Whole electrons as constraints: FSiO as the Si–O bond stretches, (7e, 6o)

The model geometry is Cs, with these bond lengths in Å: Si–O 1.54; Si–F 1.62. Angle: F–Si–O 126°. From there Si–O is set to r = 1.54, 2.6, 3.1 and 3.8 Å, the pieces moving rigidly. At each point H is the Coulomb Hamiltonian of 7 electrons in the 6 active orbitals of a ²A′ CASSCF/cc-pVDZ solution, with 12 inner orbitals (10 a′, 2 a″) kept full. This finite model is defined by its integrals in double precision, and its lower bounds say nothing about the continuum.

The active orbitals are rotated to diagonalize their Löwdin population on one side of the bond, A (O), assigned to A if that exceeds ½, and made natural within each side. At 3.8 Å, A has orbitals 1, 2 and 3 of these (Cs labels):
1 (a″): O 2pπ
2 (a′): O 2p
3 (a′): O 2p
4 (a′): on Si; Si 3s 85%, Si 3p 12%
5 (a′): Si 3p
6 (a″): Si 3pπ

E(r) is H's lowest doublet eigenvalue, in millihartree (mEh) from −463.310 hartree, and the stretching energy is E(3.8 Å) − E(1.54 Å). Do the density-matrix lower bounds share out fractions of an electron, and what does it buy to forbid that?

Energy bounds are rounded outwards (lower ones down, upper ones up). The gaps and percentages that follow come from the printed numbers.

⟨H⟩ is linear in the one- and two-electron density matrices (the moments), so its minimum under conditions that every state obeys is a lower bound, here certified in interval arithmetic. The minimizing moments are called the optimum. With annihilators a, occupations n = a†a and their total N, ⟨B†B⟩ ≥ 0 for any linear combination B of monomials aa (D), a†a† (Q) or a†a (G). For aaa (T1) or a†aa (T2), the three-electron terms cancel in ⟨B†B + BB†⟩ ≥ 0. With S_z = S = 1/2, the sum rules are ⟨X(N↑ − 4)⟩ = ⟨X(N↓ − 3)⟩ = ⟨XS₊⟩ = 0 for X = 1 or a†a.

A count K, meaning a sum of occupations with integer coefficients, has integer eigenvalues, so ⟨(K − j)(K − j − 1)⟩ ≥ 0 for every whole j. This cut is linear in the moments. It says that if ⟨K⟩ has the fractional part f, then K's variance is at least f(1 − f), where G only asks for 0.

Full CI gives a numerically exact trial state Ψ, and a stretching energy of 149.766 mEh. Each lower bound below is followed by its gap to the trial energy, as a share of that. N_A counts the active electrons on A, and is listed by its mean and variance (rounded and uncertified). A ! marks a variance that no state could have.
r | E ≤ | N_A in Ψ | E ≥ by DQG | its N_A | E ≥ by DQG+T1+T2 | its N_A
1.54 Å | 0.211 | 4.530, 0.595 | −3.48 (2.5%) | 4.522, 0.580 | −0.149 (0.24%) | 4.529, 0.592
2.6 Å | 120.188 | 4.199, 0.231 | 106.62 (9.1%) | 4.216, 0.204 | 119.898 (0.19%) | 4.199, 0.230
3.1 Å | 144.568 | 4.060, 0.071 | 137.88 (4.5%) | 4.107, 0.074 ! | 144.489 (0.053%) | 4.060, 0.071
3.8 Å | 149.977 | 4.006, 0.009 | 146.73 (2.2%) | 4.021, 0.010 ! | 149.973 (0.0027%) | 4.006, 0.009
So at 3.8 Å, DQG shares the charge between the sides as no state or mixture of states could.

At 3.8 Å, Ψ has the leading weights |211210⟩ 0.964, |211012⟩ 0.027, |221200⟩ 0.0070, |201220⟩ 0.0010 (digits are occupations), and the mean occupations 2.00, 1.01, 1.00, 1.95, 0.99, 0.05. The DQG optimum has 2.00, 1.02, 1.01, 1.92, 0.98, 0.08. A search over coefficients 0 and ±1 now adds, at first one at a time, cuts that are violated by over 0.001 (n with no arrow counts both spins). Each line describes the optimum under the cuts above it, only the first few are shown, and a sum marked ≈ was taken before rounding. From DQG, each line's cut is the best of up to six tried, except an opening one for N_A.

From DQG, where E ≥ 146.73:
K = N_A = n₁ + n₂ + n₃ has the mean 4.021 and the variance 0.010, below 0.021×0.979 = 0.021 (in Ψ, 4.006 and 0.009). Imposing ⟨(K − 4)(K − 5)⟩ ≥ 0 gives E ≥ 146.88, with 4.6% of the gap closed.
K = n₁↓ + n₂↓ + n₃↓ + n₄↑ + n₅↓ + n₆↓ − n₄↓ − n₅↑ − n₆↑ has the mean 1.645 and the variance 0.185, below 0.645×0.355 = 0.229 (in Ψ, 1.668 and 0.224). Imposing ⟨(K − 1)(K − 2)⟩ ≥ 0 gives E ≥ 146.93, with 6.2% of the gap closed so far.
K = n₂ + n₄ + n₅ + n₆↓ − n₃ has the mean 2.960 and the variance 0.020, below 0.960×0.040 = 0.038 (in Ψ, 2.973 and 0.027). Imposing ⟨(K − 2)(K − 3)⟩ ≥ 0 gains next to nothing.
K = n₄ + n₅↑ + n₆ has the mean 2.3556 and the variance 0.2247, below 0.3556×0.6444 = 0.2291 (in Ψ, 2.3318 and 0.2223). Imposing ⟨(K − 2)(K − 3)⟩ ≥ 0 gives E ≥ 146.96, with 7.1% of the gap closed so far.

At 2.6 Å, the orbitals are 1 [O 2pπ, a″], 2 [O 2p, a′], 3 [O 2p, a′], 4 [on Si, a′], 5 [Si 3p, a′] and 6 [Si 3pπ, a″], with the first 3 on A. Ψ has the leading weights |211210⟩ 0.532, |221200⟩ 0.226, |121201⟩ 0.182, |111211⟩ 0.024, and the mean occupations 1.79, 1.41, 1.00, 1.96, 0.60, 0.24. The DQG optimum has 1.70, 1.42, 1.09, 1.90, 0.58, 0.30.

From DQG, where E ≥ 106.62:
K = n₁↓ + n₄↑ + n₆↓ has the mean 0.791 + 0.959 + 0.168 ≈ 1.919 and, from its terms' variances and covariances, the variance 0.165 + 0.039 + 0.140 + 2(0.013 − 0.133 − 0.028) ≈ 0.048, below 0.919×0.081 = 0.074 (in Ψ, 1.985 and 0.016). Imposing ⟨(K − 1)(K − 2)⟩ ≥ 0 gives E ≥ 106.73, with 0.8% of the gap closed.
K = n₁ + n₃ has the mean 2.794 and the variance 0.148, below 0.794×0.206 = 0.164 (in Ψ, 2.790 and 0.169). Imposing ⟨(K − 2)(K − 3)⟩ ≥ 0 gives E ≥ 106.85, with 1.7% of the gap closed so far.
K = n₁↓ + n₃↓ + n₆↓ has the mean 1.086 and the variance 0.063, below 0.086×0.914 = 0.079 (in Ψ, 1.037 and 0.037). Imposing ⟨(K − 1)(K − 2)⟩ ≥ 0 gives E ≥ 106.94, with 2.4% of the gap closed so far.
K = n₄↑ + n₆ has the mean 1.2564 and the variance 0.1807, below 0.2564×0.7436 = 0.1907 (in Ψ, 1.2209 and 0.1779). Imposing ⟨(K − 1)(K − 2)⟩ ≥ 0 gives E ≥ 107.00, with 2.8% of the gap closed so far.

The lower bounds after up to 19 such cuts each (at most 12 a round), with the share of each gap that the cut for N_A alone closes, and that all of them close (– if the search found none violated by over 0.001 at the start, or there was no gap):
r | DQG and cuts | N_A alone | all cuts | DQG+T1+T2 and cuts | N_A alone | all cuts
1.54 Å | −3.47 (2.5%) | – | 0.3% | −0.149 (0.24%) | – | –
2.6 Å | 107.10 (8.7%) | – | 3.5% | 119.898 (0.19%) | – | –
3.1 Å | 138.55 (4.0%) | 5.2% (E ≥ 138.23) | 10% | 144.489 (0.053%) | – | –
3.8 Å | 146.97 (2.0%) | 4.6% (E ≥ 146.88) | 7.4% | 149.973 (0.0027%) | – | –

At 3.8 Å, DQG with cuts (21 s, the whole search included) is still looser than DQG+T1+T2 without (6.3 s). In this orbital space the stretching energy is at least 146.73 − 0.211 = 146.519 mEh by DQG, and at least 149.973 − 0.211 = 149.762 by DQG+T1+T2.